O(4) quantum rotors on the plane of coupled ladders

Each site of the infinite plane of coupled ladders (a square lattice whose horizontal bonds are, column by column, rungs and links) has a unit vector n with 4 components, whose squared angular momentum L² has levels l(l + 2). A site has 2 leg bonds, 1 rung bond and 1 link bond.
H = ½ Σ L_i² − 3 Σ_leg n_i·n_j − (3/2) Σ_rung n_i·n_j − 0.3 Σ_link n_i·n_j.
Bound the ground-state energy per site, e.

Bounds are rounded outwards (lower ones down, upper ones up). Gaps come from the printed bounds.

Write the coupling as −3.9n·γn, where the matrix γ has 5/13 on leg bonds, 5/26 on rung bonds and 1/26 on link bonds. Then −1 ≤ γ ≤ 1, and dropping L² gives e ≥ −3.9. Next give each bond the share |γ_ij| of its ends' kinetic energy. Its ground state is rotation invariant, and there it is |γ_ij| times the pendulum L² − 7.8 cos θ, with cos θ = n_i·n_j, which is tridiagonal on the zonal harmonics C_l, since cos θ C_l = ((l + 2)C_(l+1) + l C_(l−1))/(2l + 2). Its off-diagonal entries are negative, so putting any positive numbers in place of the C_l bounds it by the least ratio of a row's value to its C_l. Successive ratios C_l/C_(l−1) = 0.412, 0.252, 0.167, 0.139, 1, 1, … give at least −3.214. The shares add up to ½ per site, so e ≥ −1.607.

Completing a square gives L_i² ≥ div F_i − F_i² for any tangent field F_i. For a matrix B = b(γ), let F_i be the part of (Bn)_i tangent to the sphere, and s = n_i·(Bn)_i. Then L_i² ≥ 3(B_ii − s) + s² − (Bn)_i², and s² − 3s ≥ −9/4. What is left of H is a quadratic form in unit vectors, which its extreme eigenvalue bounds, so
e ≥ (3/2) tr b − 9/8 − ½ max(b² + 7.8γ),
with the trace taken per site and the maximum over −1 ≤ γ ≤ 1. Closed walks, with steps u = 5/13, v = 5/26 and w = 1/26, give tr γ² = 2u² + v² + w² = 113/338 and tr γ⁴ = 6u⁴ + 12u²v² + 12u²w² + v⁴ + 4v²w² + w⁴ ≈ 0.201, while tr γ = tr γ³ = 0.
b = 2.5 − 1.56γ has tr b = 2.5 and b² + 7.8γ = 6.25 + 2.4336γ² ≤ 8.684, so e ≥ −1.717.
b = 2.8 − 1.62γ − 0.64γ² has tr b ≈ 2.58604 and b² + 7.8γ = 7.84 − 1.272γ − 0.9596γ² + 2.0736γ³ + 0.4096γ⁴ ≤ 8.092, so e ≥ −1.292.
b = 2.82 − 1.38γ − 0.63γ² − 0.4γ³ has tr b ≈ 2.60938 and b² + 7.8γ = 7.9524 + 0.0168γ − 1.6488γ² − 0.5172γ³ + 1.5009γ⁴ + 0.504γ⁵ + 0.16γ⁶ ≤ 7.969, so e ≥ −1.196.
The spherical model's b = √(7.8 − 7.8γ) has tr b ≥ 2.6309 by Gauss quadrature, so e ≥ −1.079, which is the spin-wave energy less 9/8.

From above, independent rotors with |ψ|² = exp(κ cos θ) have ⟨cos θ⟩ = m(κ) = I₂(κ)/I₁(κ) and energy (3/8)κm − 3.9m². At κ = 4.1, m = 0.6653 and e ≤ −0.703. The bound from a Jastrow state, |ψ|² = exp(−0.45 × potential energy), is only −0.534.

The table collects the lower bounds, by the degree of b. Gaps to −0.703 are relative to the best trial state's |e|, 0.703.
method | e ≥ | gap | seconds
single bonds | −1.607 | 129% | –
degree 1 | −1.717 | 144% | 0.007
degree 2 | −1.292 | 84% | 0.01
degree 3 | −1.196 | 70% | 0.01
degree 5 | −1.119 | 59% | 0.02
degree 8 | −1.095 | 56% | 0.06
square root | −1.079 | 53% | 0.1
So −1.079 ≤ e ≤ −0.703. Second-order perturbation theory gives −(9 + 1/2 × 9/4 + 1/2 × 0.09)/12 ≈ −0.848, which isn't excluded. Spin waves give −3.9 + 3/2 × 2.631 ≈ 0.05, above a trial state.

With the coupling scaled, and the better lower bound's gap relative to the size of the upper bound:
factor | e ≥ (bonds) | e ≥ (square root) | e ≤ | state | gap
1/8 | −0.0391 | −0.0177 | −0.0130 | Jastrow | 36%
1/4 | −0.1505 | −0.0707 | −0.0497 | Jastrow | 42%
1/2 | −0.527 | −0.284 | −0.174 | Jastrow | 63%
2 | −4.28 | −3.35 | −2.84 | product | 18%
4 | −10.35 | −8.84 | −8.17 | product | 8.2%
16 | −51.24 | −47.74 | −46.58 | product | 2.5%